N–H stretches of acrylamide with 2 quanta

In acrylamide (SMILES C=CC(N)=O), with the dihedral O–C–C–C near 0°, take 2 N–H bonds that share their N atom, namely those of the NH₂ group, and no other motion. With Δrᵢ a bond's extension and Morse parameters a = (2.13, 2.11) Å⁻¹, let xᵢ = aᵢΔrᵢ ∈ ℝ, pᵢ = −i∂/∂xᵢ and yᵢ = 1 − exp(−xᵢ). Masses, angles and B3LYP/def2-SVP force constants, rounded, give in cm⁻¹

H = 81.3p₁² + 79.8p₂² − 5.25p₁p₂ + 41600y₁² + 42000y₂² − 570y₁y₂.

With eigenvalues E₀ ≤ E₁ ≤ … counted by multiplicity, enclose the cluster E₃ to E₅, in which the bonds share 2 quanta. All claims are about this model, not about experiment.

Bounds, including derived ones and the highest Ritz value, are rounded outwards (lower ones down, upper ones up), and the fraction paid for each cross term is rounded up. Percentages come from the printed numbers.

Uncoupled, the Morse levels are 3678.086(v + ½) − 81.3(v + ½)² for bond 1 and 3661.475(v + ½) − 79.8(v + ½)² for bond 2. In products of those states the cluster's diagonal energies are 10496.5 for |20⟩; 10644.4 for |11⟩; 10472.3 for |02⟩. Moving one quantum gives elements such as ⟨20|H|11⟩ = −92.2; for harmonic bonds 1 and 2 with a single quantum it would be −2.625·22.78 − 285/22.78 = −72.3, where 22.78 is the geometric mean of √(41600/81.3) and √(42000/79.8). The eigenvalues of this block are the usual local-mode estimate, and are not bounds.

To count levels, pay for each cross term out of its two squares (2|ab| ≤ a² + b²). That leaves 0.967 of the pᵢ² terms and 0.993 of the yᵢ² terms, so H is at least a sum of Morse oscillators with levels 3604.208(v + ½) − 78.6171(v + ½)² for bond 1 and 3587.930(v + ½) − 77.1666(v + ½)² for bond 2. It gives E₃ ≥ 10269.9, which is 137 too low. But it has just 6 states with at most 2 quanta, and the lowest of the others, |03⟩, proves E₆ ≥ 13394.9.

That is 2678 above the highest Ritz value in those 6 products, 10717.05, so Temple's inequality, with that Ritz vector's variance, gives E₅ ≥ 10714.20. For the other levels it would divide by spacings inside the cluster. Lehmann's method needs only the outer gap: if (H − λ)(H − 13394.9) is negative on a j-dimensional space, then E_(6−j) > λ. The table gives the distance between Lehmann's and Ritz's bounds before rounding, for three levels and for the widest in the cluster, which is also given relative to the cluster's spread of 309.

quanta in the basis | functions | E₀ | E₃ | E₅ | widest | widest/spread | time
≤ 2 | 6 | 0.019 | 2.3 | 2.8 | 2.8 | 0.91% | 20 ms
≤ 4 | 15 | 0.00014 | 0.43 | 0.16 | 0.43 | 0.14% | 20 ms
≤ 6 | 28 | 2.3×10⁻⁶ | 0.0068 | 0.0026 | 0.0068 | 0.0022% | 30 ms
≤ 8 | 45 | 1.4×10⁻⁷ | 0.00017 | 7.8×10⁻⁵ | 0.00017 | 5.5×10⁻⁵% | 40 ms

The best enclosures are 3628.93346 ≤ E₀ ≤ 3628.93347 and the following. The last column is the Ritz state's weight on products with all quanta in one bond, uncertified.

level | enclosure | block's eigenvalue | which is | weight
E₃ | [10406.8548, 10406.8551] | 10407.771 | too high | 0.77
E₄ | [10487.5359, 10487.5361] | 10488.62 | too high | 0.99
E₅ | [10715.7529, 10715.7531] | 10716.80 | too high | 0.24

The same calculation encloses the lower clusters. The lowest 2 levels of a cluster span [135.83, 135.84] with 1 quantum and [80.680, 80.682] with 2. So for these N–H bonds the span provably shrinks from 1 to 2 quanta.

Gaps and ratios use the printed bounds unless stated. Intermediate decimals and uncertified values are each rounded from full precision.